Anticommuting sets for the transverse-field Ising model on a square pyramid

Each site has a spin ½ with Pauli matrices X, Y, Z, and a string is a product of these. Enclose the lowest eigenvalue E₀ of
  (a) H = −2Z₁Z₂ − 2Z₁Z₄ − 4Z₁Z₅ − 2Z₂Z₃ − 3Z₂Z₅ − 2Z₃Z₄ − 4Z₃Z₅ − 4Z₄Z₅ − 2X₁ − 2X₂ − 2X₃ − 2X₄ − 2X₅
  (b) H = 3Z₁Z₂ + 3Z₁Z₄ + Z₁Z₅ + 3Z₂Z₃ + Z₂Z₅ + 3Z₃Z₄ + Z₃Z₅ + Z₄Z₅ − 2X₁ − 2X₂ − 2X₃ − 2X₄ − 4X₅

Bounds are rounded outwards (lower ones down, upper ones up). Percentages come from the rounded numbers as printed.

(a) Giving each term its own lowest eigenvalue, E₀ ≥ −33. These terms anticommute:
  Z₁Z₂ with X₁, X₂
  Z₁Z₄ with X₁, X₄
  Z₁Z₅ with X₁, X₅
  Z₂Z₃ with X₂, X₃
  Z₂Z₅ with X₂, X₅
  Z₃Z₄ with X₃, X₄
  Z₃Z₅ with X₃, X₅
  Z₄Z₅ with X₄, X₅
A sum Σ aP of mutually anticommuting strings squares to Σ a², so it is at least −√(Σ a²). Splitting the terms into such groups,
  −2X₁ − 2Z₁Z₂ ≥ −√(4 + 4) = −2√2
  −2X₂ − 3Z₂Z₅ ≥ −√(4 + 9) = −√13
  −2X₃ − 4Z₃Z₅ ≥ −√(4 + 16) = −2√5
  −2X₄ − 4Z₄Z₅ ≥ −√(4 + 16) = −2√5
  −2X₅ − 4Z₁Z₅ ≥ −√(4 + 16) = −2√5
  −2Z₂Z₃ − 2Z₁Z₄ − 2Z₃Z₄ ≥ −6 (term by term)
and E₀ ≥ −6 − 2√2 − 6√5 − √13 ≥ −25.8504.

Putting a = ⟨P⟩ gives Σ⟨P⟩² ≤ 1 on any such set. These inequalities can be added with weights, even where the sets overlap. The weighted sets
  2 × {Z₁Z₂, X₁}
  2 × {Z₂Z₃, X₂}
  1 × {Z₁Z₄, X₁}
  1 × {Z₁Z₄, X₄}
  2 × {Z₃Z₄, X₃}
  1 × {Z₁Z₅, X₁}
  3 × {Z₁Z₅, X₅}
  3 × {Z₂Z₅, X₂}
  3 × {Z₃Z₅, X₃}
  1 × {Z₃Z₅, X₅}
  4 × {Z₄Z₅, X₄}
add up to 2⟨Z₁Z₂⟩² + 2⟨Z₁Z₄⟩² + 4⟨Z₁Z₅⟩² + 2⟨Z₂Z₃⟩² + 3⟨Z₂Z₅⟩² + 2⟨Z₃Z₄⟩² + 4⟨Z₃Z₅⟩² + 4⟨Z₄Z₅⟩² + 4⟨X₁⟩² + 5⟨X₂⟩² + 5⟨X₃⟩² + 5⟨X₄⟩² + 4⟨X₅⟩² ≤ 23. By Cauchy–Schwarz, with each squared coupling divided by its coefficient in that sum,
  ⟨H⟩² ≤ 23·(4/2 + 4/2 + 16/4 + 4/2 + 9/3 + 4/2 + 16/4 + 16/4 + 4/4 + 4/5 + 4/5 + 4/5 + 4/4) = 3151/5,
so E₀ ≥ −25.1038.

For an upper bound, take these blocks side by side (unnormalized, with Z = 1 on ↑):
  |↑↓⟩ + |↓↑⟩ + 7|↓↓⟩ on sites 1 and 2, with ⟨X₁⟩ = ⟨X₂⟩ = 14/51, ⟨Z₁⟩ = ⟨Z₂⟩ = −49/51, ⟨Z₁Z₂⟩ = 47/51
  |↑↓↓⟩ + |↓↑↓⟩ + 7|↓↓↓⟩ on sites 3, 4 and 5, with ⟨X₃⟩ = ⟨X₄⟩ = 14/51, ⟨Z₃⟩ = ⟨Z₄⟩ = −49/51, ⟨X₅⟩ = 0, ⟨Z₅⟩ = −1, ⟨Z₃Z₄⟩ = 47/51, ⟨Z₃Z₅⟩ = ⟨Z₄Z₅⟩ = 49/51
A term's mean is the product of its parts' means in the blocks. This gives ⟨H⟩ = −2·(47/51) − 2·(−49/51)·(−49/51) − 4·(−49/51)·(−1) − 2·(−49/51)·(−49/51) − 3·(−49/51)·(−1) − 2·(47/51) − 4·(49/51) − 4·(49/51) − 2·(14/51) − 2·(14/51) − 2·(14/51) − 2·(14/51) ≤ −23.9865.

Hence −25.1038 ≤ E₀ ≤ −23.9865, a gap of 4.7% of the trial energy's depth below the spectrum's mean (at 0). Numerically (uncertified) E₀ ≈ −24.1860, so the lower bound has 82% of the slack. In the numerical ground state the sets have Σ⟨P⟩² ≈ 0.92, 0.94, 0.94, 0.94, 0.94, 0.98, 0.94, 0.98, 0.98, 0.94, 0.98. Equality in the bound would need, among other things, ⟨X₅⟩ ≈ 0.46, ⟨X₁⟩ ≈ 0.46 and ⟨X₄⟩ ≈ 0.37, where that state has 0.15, 0.26 and 0.26.

(b) Term by term, E₀ ≥ −28. Grouping the terms,
  −2X₁ + 3Z₁Z₂ ≥ −√(4 + 9) = −√13
  −2X₂ + 3Z₂Z₃ ≥ −√(4 + 9) = −√13
  −2X₃ + 3Z₃Z₄ ≥ −√(4 + 9) = −√13
  −2X₄ + 3Z₁Z₄ ≥ −√(4 + 9) = −√13
  −4X₅ + Z₁Z₅ ≥ −√(16 + 1) = −√17
  Z₂Z₅ + Z₃Z₅ + Z₄Z₅ ≥ −3 (term by term)
and E₀ ≥ −3 − 4√13 − √17 ≥ −21.5454.

The weighted sets
  5 × {Z₁Z₂, X₁}
  5 × {Z₂Z₃, X₂}
  5 × {Z₁Z₄, X₄}
  5 × {Z₃Z₄, X₃}
  2 × {Z₁Z₅, X₅}
  2 × {Z₂Z₅, X₅}
  2 × {Z₃Z₅, X₅}
  2 × {Z₄Z₅, X₅}
add up to 5⟨Z₁Z₂⟩² + 5⟨Z₁Z₄⟩² + 2⟨Z₁Z₅⟩² + 5⟨Z₂Z₃⟩² + 2⟨Z₂Z₅⟩² + 5⟨Z₃Z₄⟩² + 2⟨Z₃Z₅⟩² + 2⟨Z₄Z₅⟩² + 5⟨X₁⟩² + 5⟨X₂⟩² + 5⟨X₃⟩² + 5⟨X₄⟩² + 8⟨X₅⟩² ≤ 28. By Cauchy–Schwarz,
  ⟨H⟩² ≤ 28·(9/5 + 9/5 + 1/2 + 9/5 + 1/2 + 9/5 + 1/2 + 1/2 + 4/5 + 4/5 + 4/5 + 4/5 + 16/8) = 2016/5,
so E₀ ≥ −12√70/5 ≥ −20.0799.

For an upper bound, take these blocks side by side:
  |↑↑⟩ + 6|↓↑⟩ + |↓↓⟩ on sites 1 and 4, with ⟨X₁⟩ = ⟨X₄⟩ = 6/19, ⟨Z₁⟩ = −18/19, ⟨Z₄⟩ = 18/19, ⟨Z₁Z₄⟩ = −17/19
  |↑↑⟩ + 6|↑↓⟩ + |↓↓⟩ on sites 2 and 3, with ⟨X₂⟩ = ⟨X₃⟩ = 6/19, ⟨Z₂⟩ = 18/19, ⟨Z₃⟩ = −18/19, ⟨Z₂Z₃⟩ = −17/19
  |↑⟩ + |↓⟩ on site 5, with ⟨X₅⟩ = 1, ⟨Z₅⟩ = 0
This gives ⟨H⟩ = 3·(−18/19)·(18/19) + 3·(−17/19) + 3·(−17/19) + 3·(−18/19)·(18/19) − 2·(6/19) − 2·(6/19) − 2·(6/19) − 2·(6/19) − 4 = −6238/361 ≤ −17.2797.

Hence −20.0799 ≤ E₀ ≤ −17.2797, a gap of 16% of the trial energy's depth below the spectrum's mean (at 0). Numerically E₀ ≈ −17.5471, so the lower bound has 90% of the slack. In the ground state the sets have Σ⟨P⟩² ≈ 0.89, 0.89, 0.89, 0.89, 0.99, 0.99, 0.99, 0.99. Equality in the bound would need, among other things, ⟨Z₁Z₅⟩ ≈ −0.70, ⟨Z₂Z₅⟩ ≈ −0.70 and ⟨Z₃Z₅⟩ ≈ −0.70, where that state has −0.01, −0.01 and −0.01.